Consistent marginals for the spin-(½, 1, ½) Heisenberg trimerized chain

Each cell n ∈ ℤ has spins aₙ, bₙ and cₙ of lengths ½, 1 and ½ (ħ = 1), and

H = Σₙ [aₙ·bₙ + bₙ·cₙ + 0.5 cₙ·aₙ₊₁].

Bound the ground-state energy per cell, e, by requiring a cluster's density matrix to look translation invariant.

Gaps and percentages come from the printed, rounded numbers, unless stated otherwise.

On the consecutive sites b₁, c₁, a₂, b₂, c₂, a₃, b₃ (written b₁…b₃), sharing each term equally among its copies gives

K = (1/2) (a₂·b₂ + a₃·b₃ + b₁·c₁ + b₂·c₂) + (1/4) (c₁·a₂ + c₂·a₃),

whose translates add up to H. The lowest sectors of K begin at −2.018 for total spin 0 (13 multiplets), −2.022209 for 1 (30) and −1.566 for 2 (29). So e ≥ −2.022209 (bounds are verified and rounded outwards). Averaged over translations, the true state has the same reduced density matrix (marginal) on b₁…b₂ and b₂…b₃, and minimizing ⟨K⟩ under that condition raises the bound to −2.021368. To see what matters, each row below requires one more operator to have the same mean on all its copies in the cluster. Each was picked for its gain and simplicity, from up to 13 tried at that step. Any last rows that gained almost nothing are left out.

operator | copies' means in the previous optimal density matrix | e ≥ | part of the full gain so far | lost if only this row is dropped (from unrounded values)
{cₙ·bₙ, bₙ·aₙ₊₁} (anticommutator) | −0.203, −0.167 | −2.022074 | 16% | 27%
cₙ·bₙ₊₁ | 0.123, 0.150 | −2.021798 | 49% | 25%
cₙ·aₙ₊₁ | −0.092, −0.089 | −2.021780 | 51% | 2%

The multipliers of these conditions add terms that cancel between translates. Rounded, they give the certificate

K′ = 0.5 a₂·b₂ + 0.5 a₃·b₃ + 0.5 b₁·c₁ + 0.5 b₂·c₂ + 0.24 c₁·a₂ + 0.26 c₂·a₃ − 0.01 {c₁·b₁, b₁·a₂} + 0.01 {c₂·b₂, b₂·a₃} − 0.025 c₁·b₂ + 0.025 c₂·b₃.

The lowest sectors of K′ begin at −2.019 for total spin 0, −2.0217912 for 1 and −1.560 for 2. So e ≥ −2.021792. The last row's −2.021780 uses the multipliers before rounding, and the full −2.021368 uses all the conditions, in separate certificates.

On a₁…b₃, equal shares give −2.02558, and equal marginals on a₁…b₂ and a₂…b₃ give −2.02084.

operator | copies' means in the previous optimal density matrix | e ≥ | part of the full gain so far | lost if only this row is dropped (from unrounded values)
aₙ·bₙ | −0.999, −0.981, −0.984 | −2.02147 | 87% | 4%
bₙ·cₙ | −0.991, −0.986 | −2.02102 | 96% | 0.3%
{aₙ·bₙ, bₙ·cₙ} (anticommutator) | 1.951, 1.948 | −2.02094 | 98% | 2%

Rounded, the multipliers of these conditions give

K″ = 0.16 a₁·b₁ + 0.57 a₂·b₂ + 0.27 a₃·b₃ + 0.43 b₁·c₁ + 0.57 b₂·c₂ + 0.25 c₁·a₂ + 0.25 c₂·a₃ + 0.07 {a₁·b₁, b₁·c₁} − 0.07 {a₂·b₂, b₂·c₂}.

The lowest sectors of K″ begin at −2.020953 for total spin ½, −2.001 for 3/2 and −1.607 for 5/2. So e ≥ −2.02096. The last row's −2.02094 uses the multipliers before rounding, and the full −2.02084 uses all the conditions, in separate certificates.

Matrix-product states of bond dimension χ give e ≤ −2.006 (χ = 2), −2.01981 (χ = 4), −2.020490 (χ = 8) and −2.020491 (χ = 16 to 32). The best product state found has −1.125000, so the correlation energy is about 0.895491. The table's three lower bounds impose no condition, equal means for the terms of H, and equal marginals. The gap from the third to −2.020491 is given relative to the correlation energy.

best cluster tried of each length | states | no condition | terms of H | marginals | gap | time
a₁…a₂ | 24 | −2.047 | −2.047 | −2.047 | 3.0% | 0.4 s
c₁…a₃ | 48 | −2.0259 | −2.0259 | −2.0259 | 0.60% | 0.04 s
a₁…c₂ | 144 | −2.045 | −2.0259 | −2.0259 | 0.60% | 0.08 s
b₁…b₃ | 432 | −2.022209 | −2.0215 | −2.021368 | 0.098% | 0.2 s
a₁…b₃ | 864 | −2.02558 | −2.02102 | −2.02084 | 0.039% | 0.2 s
b₁…a₄ | 1728 | −2.0263 | −2.02080 | −2.02065 | 0.018% | 0.7 s
a₁…a₄ | 3456 | −2.0293 | −2.02073 | −2.020552 | 0.0068% | 3 s

Hence −2.020552 ≤ e ≤ −2.020491. The lower bound comes from the marginals on a₁…a₄, by a separate certificate that is not printed. On a₁…a₄, operators outside H close 74% of the gap left at −2.02073.

uncertified mean | optimum on 7 spins | on 10 | trial state
aₙ·bₙ | −0.988 | −0.989 | −0.989
bₙ·cₙ | −0.988 | −0.989 | −0.989
cₙ·aₙ₊₁ | −0.090 | −0.086 | −0.086
{cₙ·bₙ, bₙ·aₙ₊₁} | −0.162 | −0.145 | −0.143
cₙ·bₙ₊₁ | 0.126 | 0.116 | 0.115

The optimum has entropy 1.58 bits on b₁…b₃ but 2.00 on b₁…b₂, a drop that no translation-invariant state can have. On a₁…a₄ the drop is 0.082 bits.

With coefficient g on O = cₙ·aₙ₊₁, equal marginals within b₁…a₄ and freshly optimized trial states with χ ≤ 16 give:

g | e ≥ | e ≤ | product state | gap | ⟨O⟩ at the optimum | in the trial state
0.25 | −2.004910 | −2.004893 | −1.062500 | 0.0018% | −0.040 | −0.040
0.5 | −2.02065 | −2.020491 | −1.125000 | 0.018% | −0.087 | −0.086
0.75 | −2.04871 | −2.04811 | −1.18750 | 0.070% | −0.139 | −0.136
1 | −2.0905 | −2.0889 | −1.2500 | 0.19% | −0.196 | −0.191
1.5 | −2.2176 | −2.2126 | −1.3750 | 0.60% | −0.312 | −0.304